Lattice gas on the breathing kagome lattice, with V₁, V₂, V₃, V₄ and V₄′

The infinite breathing kagome lattice has sites (0,0), (2,0), (0,2), repeated with periods (5,0) and (0,5), with metric R² = x² + xy + y². Each site has an occupation n = 0 or 1, and H = Σ V nᵢnⱼ, counting each pair once, with couplings labelled by symmetry class.

class | R² | example | pairs per site
1 | 4 | (0,0) to (2,0) | 1
2 | 9 | (−3,0) to (0,0) | 1
3 | 19 | (−3,0) to (0,2) | 2
4 | 25 | (0,0) to (5,0) | 2
4′ | 25 | (0,2) to (5,2) | 1

Bound the least energy per site E₀ at each density θ from 0 to 1/2, for (V₁, V₂, V₃, V₄, V₄′) = (12, 2, 7, 12, 9), (20, 10, 1, 1, −5), (12, 6, 1, 1, 1) and (6, 2, 1, 1, 1).

With spatial averages θ = ⟨n⟩ and P = ⟨nᵢnⱼ⟩, the energy per site is E = V₁P₁ + V₂P₂ + 2V₃P₃ + 2V₄P₄ + V₄′P₄′. An inequality that holds in every state of a small cluster can be averaged over all the cluster's symmetry images. That makes it a linear constraint on these moments in any configuration, periodic or not. Below, a, b, c, … are the values on a cluster's sites, in order, and brackets give the classes of their pairs. Coexisting domains of two structures attain the chord between their points (θ, E). Kanamori's method proves a chord to be E₀ by writing E minus the chord as a sum of nonnegative terms.

For (12, 2, 7, 12, 9), E = 12P₁ + 2P₂ + 14P₃ + 24P₄ + 9P₄′. A search of periodic cells suggests these structures, with moments (θ, P₁, P₂, P₃, P₄, P₄′):
I: the empty lattice; (0, 0, 0, 0, 0, 0); E = 0
II: particles only where x − y ≡ 2, 13 mod 20 (12-site cell); (1/6, 0, 0, 0, 0, 0); E = 0
III: particles only where x − y ≡ 0 mod 3 (9-site cell); (1/3, 0, 1/3, 0, 0, 0); E = 2/3
IV: particles only where x − y ≡ 0, 2, 5, 8, 13, 17 mod 20 (12-site cell); (1/2, 1/6, 1/3, 1/6, 1/6, 1/6); E = 21/2

Chord I–II is exact, as E = 12P₁ + 2P₂ + 14P₃ + 24P₄ + 9P₄′ ≥ 0.
On the 6-site cluster a (2,0), b (5,0), c (0,2), d (5,2), e (0,5), f (2,5) [ac, bd, ef in class 1; ab, ce, df in 2; ad, ae, bc, bf, cf, de in 3; af, be, cd in 4′], the integer N = a+b+c+d+e+f has ⟨N⟩ = 6θ and ⟨N²⟩ = 6θ + 6P₁ + 6P₂ + 12P₃ + 6P₄′, so (N−1)(N−2) ≥ 0 gives L₁ = 1 − 6θ + 3P₁ + 3P₂ + 6P₃ + 3P₄′ ≥ 0.
Chord II–III is exact, as E − (4θ − 2/3) = (2/3)L₁ + 10P₁ + 10P₃ + 24P₄ + 7P₄′ ≥ 0.
On the equilateral triangle a (0,0), b (5,0), c (0,5) [ab, ac in 4; bc in 4′], (a+b+c−1)(a+b+c−2) ≥ 0 gives L₂ = 1 − 3θ + 2P₄ + P₄′ ≥ 0.
On (0,0), (5,0), (0,2) [ac in 1; bc in 3; ab in 4], (a+b+c−1)(a+b+c−2) ≥ 0 gives L₃ = 1 − 3θ + P₁ + P₃ + P₄ ≥ 0.
On the sites of L₁, N = a+b+c+d+e+f has ⟨N⟩ = 6θ and ⟨N²⟩ = 6θ + 6P₁ + 6P₂ + 12P₃ + 6P₄′, so (N−2)(N−3) ≥ 0 gives L₄ = 1 − 4θ + P₁ + P₂ + 2P₃ + P₄′ ≥ 0.
Chord III–IV is exact, as E − (59θ − 19) = 7L₂ + 10L₃ + 2L₄ ≥ 0.

So at chemical potential μ the ground state has θ = 1/6 for 0 < μ < 4 and θ = 1/3 for 4 < μ < 59. A linear program at fixed θ also bounds E₀, starting from the range that the one-site moment leaves each term alone (Fréchet's inequalities). The table gives its bound at the θ of II, III and IV as larger clusters are admitted, and the worst gap there, relative to the 55/9 by which III beats a random arrangement with the same θ, which has E = 61/9.

θ | 1/6 | 1/3 | 1/2 | gap
each term alone (Fréchet) | 0 | 0 | 0 | 172%
plus L on ≤ 3 sites | 0 | 0 | 9 | 25%
plus L on ≤ 6 sites | 0 | 2/3 | 21/2 | 0

For (20, 10, 1, 1, −5), E = 20P₁ + 10P₂ + 2P₃ + 2P₄ − 5P₄′. The candidates are:
I: θ = 0, E = 0
V: particles only where y ≡ 2 mod 10 (6-site cell); (1/6, 0, 0, 0, 0, 1/6); E = −5/6
VI: particles only where x + y ≡ 0 mod 5 (3-site cell); (1/3, 0, 0, 0, 1/3, 1/3); E = −1
VII: particles only where 2x + y ≡ 2, 4, 9 mod 10 (6-site cell); (1/2, 1/6, 1/6, 1/6, 1/3, 1/2); E = 7/2

On (0,2), (5,2) [in class 4′], L₅ = ⟨a(1−b)⟩ = θ − P₄′ ≥ 0.
Chord I–V is exact, as E + 5θ = 5L₅ + 20P₁ + 10P₂ + 2P₃ + 2P₄ ≥ 0.
On a (0,−3), b (5,−3), c (−3,0), d (0,0), e (2,0), f (5,0), g (0,2), k (−3,5), l (0,5), add these lines, whose means follow the arrows:
  −2(d + e + g) → −6θ
  2(de + dg + eg) → 6P₁
  2(ac + ad + be + bf + cd + ef + gk + gl + kl) → 18P₂
  ag + bg + ce + df + dl + ek → 6P₄
  −2(ab + ck + fl) → −6P₄′
Over 2⁹ states the least sum is −2, so L₆ = 1 − 3θ + 3P₁ + 9P₂ + 3P₄ − 3P₄′ ≥ 0.
Chord V–VI is exact, as E − (−θ − 2/3) = 3L₅ + (2/3)L₆ + 18P₁ + 4P₂ + 2P₃ ≥ 0.
On (0,−3), (−3,0), (0,0) [all pairs in class 2], (a+b+c−1)(a+b+c−2) ≥ 0 gives L₇ = 1 − 3θ + 3P₂ ≥ 0.
On (0,0), (2,0), (0,2) [all pairs in class 1], (a+b+c−1)(a+b+c−2) ≥ 0 gives L₈ = 1 − 3θ + 3P₁ ≥ 0.
On a (0,−5), b (2,−5), c (0,−3), d (−5,0), e (−3,0), f (0,0), g (2,0), k (−5,2), l (0,2), add:
  −2(a + b + d + g + k + l) − 6(c + e + f) → −30θ
  2(ab + ac + bc + de + dk + ek + fg + fl + gl) → 18P₁
  3(ce + cf + ef) → 9P₂
  ae + bf + cd + cg + el + fk → 6P₃
  af + be + ck + cl + df + eg → 6P₄
  −(ad + bg + kl) → −3P₄′
Over 2⁹ states the least sum is −9, so L₉ = 3 − 10θ + 6P₁ + 3P₂ + 2P₃ + 2P₄ − P₄′ ≥ 0.
Chord VI–VII is exact, as E − (27θ − 10) = 4L₅ + (7/3)L₇ + (14/3)L₈ + L₉ ≥ 0.
So θ = 1/6 for −5 < μ < −1 and θ = 1/3 for −1 < μ < 27.

For (12, 6, 1, 1, 1), E = 12P₁ + 6P₂ + 2P₃ + 2P₄ + P₄′. The candidates are:
I: θ = 0, E = 0
II: θ = 1/6, E = 0
VIII: particles only at (5,−3), (0,0), (2,5), with periods (10,0), (0,10) (12-site cell); (1/4, 0, 0, 1/8, 0, 0); E = 1/4
IX: particles only where 2x + y ≡ 0, 9 mod 10 (6-site cell); (1/3, 0, 0, 1/6, 1/6, 0); E = 2/3
X: particles only where 2x − y ≡ 0, 8, 9, 13, 19, 20, 29 mod 30 (18-site cell); (7/18, 1/18, 1/18, 2/9, 5/36, 0); E = 31/18
XI: particles only where x − y ≡ 0, 2, 3, 12, 13, 15, 22, 23 mod 30 (18-site cell); (4/9, 1/9, 1/9, 5/18, 1/6, 0); E = 26/9
XII: vacancies only where x − y ≡ 0, 2, 3, 12, 13, 15, 22, 23 mod 30 (18-site cell); (5/9, 2/9, 2/9, 7/18, 5/18, 1/9); E = 49/9

Chord I–II is exact, as E = 12P₁ + 6P₂ + 2P₃ + 2P₄ + P₄′ ≥ 0.
On a (5,−3), b (0,0), c (2,0), d (5,0), e (7,0), f (0,2), g (5,2), k (0,5), l (2,5), m (0,7), add:
  m − 2(b + e) − 3(a + c + d + f + g) → −18θ
  3(bc + bf + cf + de + dg + eg) + kl + km + lm → 21P₁
  4cd + 3(ac + ad) + fk + gl → 12P₂
  3(ab + ae + cg + df) → 12P₃
  3(af + ag + bd + ce) → 12P₄
  3fg → 3P₄′
  2(bg + ef) − (bl + cm + dm + ek) → 0, in a further class 5, with R² = 39
  2be − (bm + em) → 0, in a further class 6′, with R² = 49
Over 2¹⁰ states the least sum is −3, so L₁₀ = 1 − 6θ + 7P₁ + 4P₂ + 4P₃ + 4P₄ + P₄′ ≥ 0.
Chord II–VIII is exact, as E − (3θ − 1/2) = (1/2)L₁₀ + (17/2)P₁ + 4P₂ + (1/2)P₄′ ≥ 0.
On a (0,0), b (2,0), c (5,0), d (0,2), e (0,5) [ab, ad, bd in 1; bc, de in 2; be, cd in 3; ac, ae in 4; ce in 4′], N = a+b+c+d+e has ⟨N⟩ = 5θ and ⟨N²⟩ = 5θ + 6P₁ + 4P₂ + 4P₃ + 4P₄ + 2P₄′, so (N−1)(N−2) ≥ 0 gives L₁₁ = 1 − 5θ + 3P₁ + 2P₂ + 2P₃ + 2P₄ + P₄′ ≥ 0.
Chord VIII–IX is exact, as E − (5θ − 1) = L₁₁ + 9P₁ + 4P₂ ≥ 0.
On a (0,−3), b (−3,0), c (0,0), d (2,0), e (0,2) [cd, ce, de in 1; ab, ac, bc in 2; ad, be in 3; ae, bd in 4], N = a+b+2c+d+e has ⟨N⟩ = 6θ and ⟨N²⟩ = 8θ + 10P₁ + 10P₂ + 4P₃ + 4P₄, so (N−2)(N−3) ≥ 0 gives L₁₂ = 3 − 11θ + 5P₁ + 5P₂ + 2P₃ + 2P₄ ≥ 0.
Chord IX–X is exact, as E − (19θ − 17/3) = (1/3)L₇ + (7/3)L₈ + L₁₂ + P₄′ ≥ 0.
On a (2,−5), b (0,−3), c (−3,0), d (0,0), e (2,0), f (−5,2), g (0,2), add:
  −(a + f) − 2(d + e + g) − 3(b + c) → −14θ
  ab + cf + de + dg + eg → 5P₁
  2bc + bd + cd → 4P₂
  be + cg → 2P₃
  ac + bf + bg + ce → 4P₄
  ae + fg → 2P₄′
Over 2⁷ states the least sum is −4, so L₁₃ = 4 − 14θ + 5P₁ + 4P₂ + 2P₃ + 4P₄ + 2P₄′ ≥ 0.
On a (5,−3), b (0,0), c (2,0), d (5,0), e (0,2), f (5,2), g (2,5), add:
  −3b − 4(a + c + d + e + f) → −23θ
  2(bc + be + ce + df) → 8P₁
  2(ac + ad + cd) + fg → 7P₂
  2(ab + cf + de) → 6P₃
  2(ae + af + bd) → 6P₄
  2ef → 2P₄′
  bf − bg → 0, in class 5
Over 2⁷ states the least sum is −6, so L₁₄ = 6 − 23θ + 8P₁ + 7P₂ + 6P₃ + 6P₄ + 2P₄′ ≥ 0.
Chord X–XI is not proved: E − (21θ − 97/15) = (1/5)L₄ + (6/5)L₇ + (46/15)L₈ + (1/5)L₁₃ + (1/5)L₁₄ ≥ 0 falls 1/45 short.
On the sites of L₁₁, N = a+b+c+d+e has ⟨N⟩ = 5θ and ⟨N²⟩ = 5θ + 6P₁ + 4P₂ + 4P₃ + 4P₄ + 2P₄′, so (N−2)(N−3) ≥ 0 gives L₁₅ = 3 − 10θ + 3P₁ + 2P₂ + 2P₃ + 2P₄ + P₄′ ≥ 0.
Chord XI–XII is exact, as E − (23θ − 22/3) = (4/3)L₇ + 3L₈ + L₁₅ ≥ 0.
So θ = 1/6 for 0 < μ < 3, θ = 1/4 for 3 < μ < 5 and θ = 1/3 for 5 < μ < 19. This leaves out the structures next to an unproved chord.

For (6, 2, 1, 1, 1), E = 6P₁ + 2P₂ + 2P₃ + 2P₄ + P₄′. The candidates are:
I: θ = 0, E = 0
II: θ = 1/6, E = 0
VIII: θ = 1/4, E = 1/4
IX: θ = 1/3, E = 2/3
X: θ = 7/18, E = 7/6
XIII: particles only where 2x − y ≡ 0, 3, 8, 13, 19, 20, 24, 25, 33, 34, 38, 44, 45, 54 mod 55 (33-site cell); (14/33, 1/11, 4/33, 7/33, 3/22, 2/33); E = 17/11
XI: θ = 4/9, E = 16/9
XII: θ = 5/9, E = 29/9

Chord I–II is exact, as E = 6P₁ + 2P₂ + 2P₃ + 2P₄ + P₄′ ≥ 0.
Chord II–VIII is exact, as E − (3θ − 1/2) = (1/2)L₁₀ + (5/2)P₁ + (1/2)P₄′ ≥ 0.
Chord VIII–IX is exact, as E − (5θ − 1) = L₁₁ + 3P₁ ≥ 0.
On the sites of L₉, add:
  −2(a + b + d + g + k + l) − 4(c + e + f) → −24θ
  2(ac + bc + de + ek + fg + fl) + ab + dk + gl → 15P₁
  2(ce + cf + ef) → 6P₂
  ae + bf + cd + cg + el + fk → 6P₃
  af + be + ck + cl + df + eg → 6P₄
  ad + bg + kl → 3P₄′
Over 2⁹ states the least sum is −6, so L₁₆ = 2 − 8θ + 5P₁ + 2P₂ + 2P₃ + 2P₄ + P₄′ ≥ 0.
Chord IX–X is exact, as E − (9θ − 7/3) = (1/3)L₈ + L₁₆ ≥ 0.
On a (−3,−5), b (0,−5), c (2,−5), d (5,−5), e (−5,−3), f (0,−3), g (5,−3), k (−5,0), l (−3,0), m (0,0), o (2,0), p (−5,2), r (0,2), s (−5,5), t (−3,5), add:
  −2(a + d + e + g + s + t) − 6(b + c + k + o + p + r) − 13(f + l + m) → −87θ
  3(bc + bf + cf + kl + kp + lp + mo + mr + or) + ae + dg + st → 30P₁
  5(fl + fm + lm) + ab + cd + ek + go + ps + rt → 21P₂
  2(bl + cm + fk + fo + lr + mp) + af + df + el + gm + ls + mt → 18P₃
  3(bm + cl + fp + fr + km + lo) + ac + bd + ep + gr + ks + ot → 24P₄
  al + bk + co + dm + ef + fg + lt + ms + pr → 9P₄′
Over 2¹⁵ states the least sum is −24, so L₁₇ = 8 − 29θ + 10P₁ + 7P₂ + 6P₃ + 8P₄ + 3P₄′ ≥ 0.
Chord X–XIII is not proved: E − ((75/7)θ − 317/105) = (6/35)L₄ + (89/105)L₈ + (11/35)L₁₆ + (6/35)L₁₇ ≥ 0 falls 2/105 short, at moments (2/5, 1/15, 1/15, 7/30, 2/15, 0) for which no structure was found.
Chord XIII–XI is exact, as E − ((23/2)θ − 10/3) = (1/4)L₄ + (13/12)L₈ + (1/4)L₁₇ ≥ 0.
Chord XI–XII is exact, as E − (13θ − 4) = L₈ + L₁₅ ≥ 0.
So θ = 1/6 for 0 < μ < 3, θ = 1/4 for 3 < μ < 5, θ = 1/3 for 5 < μ < 9 and θ = 4/9 for 23/2 < μ < 13. This leaves out the structures next to an unproved chord. At θ = 7/18 the linear program's bound, with Fréchet's inequalities always kept, drops from 7/6 to 10/9 without L₈ and 41/36 without L₁₆. No other single L matters there.

The searches whose results were kept took 2 s.